Bosons with frustrated hopping on the cross-linked ladder at filling 1

Each site of the infinite cross-linked ladder (two legs, with both diagonals in every square) holds any number of bosons, n = b†b. A site has 2 leg bonds, 1 rung bond and 2 diagonal bonds.
H = Σ_leg K_ij + 2 Σ_rung K_ij + ½ Σ_diagonal K_ij + Σ u_i, with K_ij = b_i†b_j + h.c. and u = 20n(n − 1).
Bound e, the lowest energy per site at mean density ⟨n⟩ = 1.

Bounds and percentage ranges are rounded outwards (lower ends down, upper ends up). Gaps and other percentages come from the printed numbers.

Anderson's bound writes H as a sum of overlapping cluster Hamiltonians h, each at least its lowest level. A chemical potential handles the density: replacing u by v = u − 3n shifts e by −3. Each h conserves N = Σ n, so small N can be diagonalized (levels at or near the minimum are rounded down, to certified floors). For the tail of large N, h is bounded by a sum of one-site floors, since ±K_ij ≤ n_i + n_j.
A leg bond has h = K₁₂ + 0.2(v₁ + v₂). On |0, 2⟩, |1, 1⟩, |2, 0⟩ it is [6.8, √2, 0; √2, −1.2, √2; 0, √2, 6.8]. For N = 0…2 the lowest levels are 0, −1.6, −1.67214. For whole n the floor is 4n² − 5.6n ≥ 5n − 6.6 on each end, so h ≥ 5N − 13.2, which is at least 1.8 from N = 3 on.
A rung bond has 2 times the h of a leg bond.
A diagonal bond has 1/2 times the h of a leg bond.
So e ≥ 3 − 1.67214 + 1/2 × (−3.34428) − 0.83607 ≥ −1.1804.

For the star of bonds around a site, let h be 0.8u − 14.57n at the centre, plus the mean of 0.06u − 0.34n + K over its 2 leg neighbours, plus 0.1u − 1.39n + K for its rung neighbour, plus the mean of 0.04u − 0.03n + 0.5K over its 2 diagonal neighbours. For N = 0…8 the lowest levels are 0, −14.6882, −16.236, −16.5191, −16.7015, −16.74784, −16.7474, −16.0682, −15.3025, and none is below −14.4099 from there to N = 11. For whole n the floor is 16n² − 33.07n ≥ 1.4n − 18.47 on the centre, 0.6n² − 1.27n ≥ 1.4n − 2.94 on each of 2 tips, 2n² − 4.39n ≥ 1.4n − 3.79 on one tip and 0.4n² − 0.665n ≥ 1.4n − 2.595 on each of 2 tips, so h ≥ 1.4N − 33.33, which is at least −16.53 from N = 12 on. The stars add up to H with u replaced by u − 16.33n, so e ≥ 16.33 − 16.74784 ≥ −0.4179.

Trial states bound e from above. The best Gutzwiller product of one-site states that was found has n = 1. On-site energy 0 and hopping 0 give e ≤ 0.0000. Products of clusters of 2 sites, holding all the rung bonds, give −0.1980. Matrix-product states of bond dimension 2, 4, 8 and 12 give −0.1370, −0.2740, −0.2870 and −0.2871.

In the table, a cluster's bonds first have equal weights within a class, each with its share of its ends. Then each u, n and bond gets its own weight. The chemical potential is optimized for every entry. Sectors up to the listed N (lower for a row's smaller clusters) are certified one by one. A star's rim is the bonds among its tips. A 4-clique is four mutually bonded sites, and also counts as two triangles on one bond. An asterisk means that the tail's floor is reached, so a higher N could do better. Gaps from the reweighted bounds to −0.2871 are relative to T = 0.543, the size of the hopping energy in the matrix-product state.
clusters | sites | N ≤ | states in the largest sector | e ≥ (equal) | e ≥ (reweighted) | gap | seconds
bonds | 2, 2, 2 | 24 | 25 | −1.1804 | −1.1804 | 165% | 0.4
pairs of adjacent bonds of one class + rung bonds | 3, 3, 2 | 6 | 28 | −0.9695 | −0.9042 | 114% | 0.3
triangles | 3 | 6 | 28 | −0.5585 | −0.5132 | 42% | 0.1
4-cliques | 4 | 8 | 165 | −0.3768 | −0.3768 | 17% | 0.09
two triangles on one bond | 4, 4, 4 | 12 | 455 | −0.4325 | −0.3592* | 13% | 6
stars | 6 | 11 | 4368 | −0.5154 | −0.4168* | 24% | 42
stars with their rims | 6 | 11 | 4368 | −0.3362 | −0.2951* | 1.5% | 38

For the stars with their rims, leaving the weights of n, of u or of the bonds unoptimized gives −0.3163, −0.3234 or −0.3311. With all weights free, also making equivalent sites agree on every P(n) up to n = 4 gives −0.2949. Thus −0.2949 ≤ e ≤ −0.2871, and the Gutzwiller bound is too high by 52% to 55% of T.

With the hopping scaled by s, using reweighted stars with their rims (the Gutzwiller bound stays at 0):
s | e ≥
1/4 | −0.0201
1/2 | −0.0774
3/4 | −0.1699
5/4 | −0.4509 (limited by the tail)
3/2 | −0.6361 (limited by the tail)
2 | −1.0904 (limited by the tail)
As e is concave in s, the true hopping energy at s = 1 is at least (−0.4509 + 0.2871)/0.25 = −0.6552 and at most (−0.2871 + 0.1699)/0.25 = −0.4688.